An acceptor in a spherical valence band without spin–orbit coupling in an exchange field

The Luttinger parameters are γ₁ = 1 and γ₂ = γ₃ = −0.2. With spin-1 matrices J, in effective atomic units, H = 0.1p² + 0.6(p·J)² − 0.05J_z − 1/r. Enclose E, the lowest level with F_z = L_z + J_z = 2 and odd parity, in the 3D continuum.

Bounds are rounded outwards (lower ones down, upper ones up). Gaps and percentages come from the printed numbers.

The bands' inverse masses are 1.4 and 0.2. At p = 0 the states J_z = 1, 0, −1 have energies −0.05, 0 and 0.05, so the lowest edge is E₀ = −0.05. The kinetic energy is ½p·Gp for a 9×9 matrix G, whose symmetric choice has eigenvalues −1, 0.8 (×5) and 2 (×3). The momenta commute, so 0.6iε_abc J_c can be added to G_ab for free, which makes them 0.2 (×6) and 2.6 (×3).

The kinetic energy is at least 0.1p², and the sector's lowest Coulomb level has n = 2, so E ≥ −1/(2·0.2·2²) − 0.05 ≥ −0.6750. From above, the trial function r e^(−λr) with nℓ, m, spin = 2p, 1, 1 has ⟨H⟩ = 0.46λ² − 0.5λ − 0.05, and λ = 0.54 gives E ≤ −0.1858.

To prove E ≥ ε, show that H − ε has no negative eigenvalue. For a share t of the kinetic energy, write H − ε = [t(p² + λ²)/2 − 1/r] + W. The bracket is diagonal in the Sturmians, which are Coulomb functions with the common exponent λ and ⟨1/r⟩ = 1. Its entries are tλn − 1, with n = radial nodes + ℓ + 1, so only the first few are negative. W is a sum of squares ‖Xψ‖². Projecting each Xψ on a few Sturmians can only lower it, and leaves a finite matrix (Bazley–Fox).

Take t = 0.19, λ = 1.95 and ε = −0.4113, so that W = ½p·(G − 0.19)p + diag(0.0000625, 0.0500625, 0.1000625). Drop the last term, which is positive. Let c₁ to c₆ be ψ's coefficients on (nℓ, m, spin) = (2p, 1, 1), (3p, 1, 1), (4p, 1, 1), (4f, 3, −1), (4f, 2, 0), (4f, 1, 1). The bracket is nonnegative on all others, and on these it gives
  −0.259c₁² + 0.1115c₂² + 0.482c₃² + 0.482c₄² + 0.482c₅² + 0.482c₆².
Projected on n ≤ 3, the term in p·(G − t)p adds
  1.187(c₁ + 0.002737c₂ − 0.3145c₃ − (135/137)c₄ + (45√3/137)c₅ − (9√15/137)c₆)²
  + 0.009741(c₂ + (√10/5)c₃ + (24/73)c₄ − (8√3/73)c₅ + 0.08489c₆)²
  + 0.004875(c₃)²
  + 0.6157(c₄ + 1.082c₅ − 1.220c₆)²
  + 0.07897(c₅ − 0.7805c₆)²
  + 0.02625(c₆)².
The sum has the diagonal 0.928, 0.121, 0.608, 2.25, 1.67, 1.55. Eliminating c₆ down to c₁ gives the pivots 1.55, 0.960, 2.02, 0.518, 0.121, 0.015. With no negative pivots, E ≥ −0.4113.

Now every square is projected on n ≤ N + 1 and ℓ ≤ max ℓ + 1. The upper bound is Rayleigh–Ritz's on n ≤ N, with its own λ, and both are checked in interval arithmetic.
N | max ℓ | functions | λ | t | lower | upper | gap/binding | seconds, given λ
2 | 1 | 1 | 1.9 | 0.194 | −0.403 | −0.18 | 0.74 | 0.05
3 | 2 | 2 | 1.8 | 0.196 | −0.370 | −0.18 | 0.63 | 0.07
4 | 3 | 6 | 1.7 | 0.198 | −0.3561 | −0.3480 | 0.027 | 0.07
6 | 5 | 17 | 1.7 | 0.198 | −0.35374 | −0.35254 | 0.0040 | 0.07
8 | 6 | 31 | 1.7 | 0.198 | −0.35338 | −0.35310 | 9.2e-4 | 0.09
11 | 7 | 64 | 1.7 | 0.198 | −0.353257 | −0.353190 | 2.2e-4 | 0.08
15 | 8 | 104 | 1.7 | 0.198 | −0.353224 | −0.3532099 | 4.7e-5 | 0.08
21 | 9 | 200 | 3 | 0.067 | −0.35321260 | −0.35321165 | 3.1e-6 | 0.1
29 | 11 | 358 | 4 | 0.037 | −0.353211871 | −0.353211784 | 2.9e-7 | 0.3
The binding energy obeys 0.303211784 ≤ E₀ − E ≤ 0.303211871, and relative gaps use its lower end. The earlier lower bounds fall short of the best upper one by 106% (heaviest mass) and 19% (the worked projection).

Keeping only the lowest angular momenta, at N = 15 and the same λ, with t searched afresh:
max ℓ | its weight in ψ at N = 29 (uncertified) | lower | upper
1 | 0.6191 | −0.430 | −0.18
3 | 0.3808 | −0.353224 | −0.3532097
5 | 3.6e-7 | −0.353224 | −0.3532099

The best Ritz function's moments (uncertified), with the first trial's in brackets, are ⟨1/r⟩ ≈ 0.669 (0.270), ⟨r⟩ ≈ 1.96 (4.63), ⟨p²⟩ ≈ 2.89 (0.292), ⟨J_z⟩ ≈ 0.374 (1.00) and ⟨J_z²⟩ ≈ 0.905 (1.00).

Other levels, bounded the same way:
sector | level | lower | upper | level − E ≥ | ≤
F_z = 1, even | 1 | −1.03770 | −1.03757 | −0.68449 | −0.68435
F_z = 0, even | 1 | −1.01252 | −1.01238 | −0.65931 | −0.65916
F_z = 1, odd | 1 | −0.34529 | −0.34527 | 0.00792 | 0.00795

Varying the coefficient of −J_z:
coefficient of −J_z | E₀ | binding at least | at most
0 | 0 | 0.33661 | 0.33663
0.025 | −0.025 | 0.31939 | 0.31941
0.05 | −0.05 | 0.30321 | 0.30322
0.1 | −0.1 | 0.27405 | 0.27407
0.2 | −0.2 | 0.22871 | 0.22874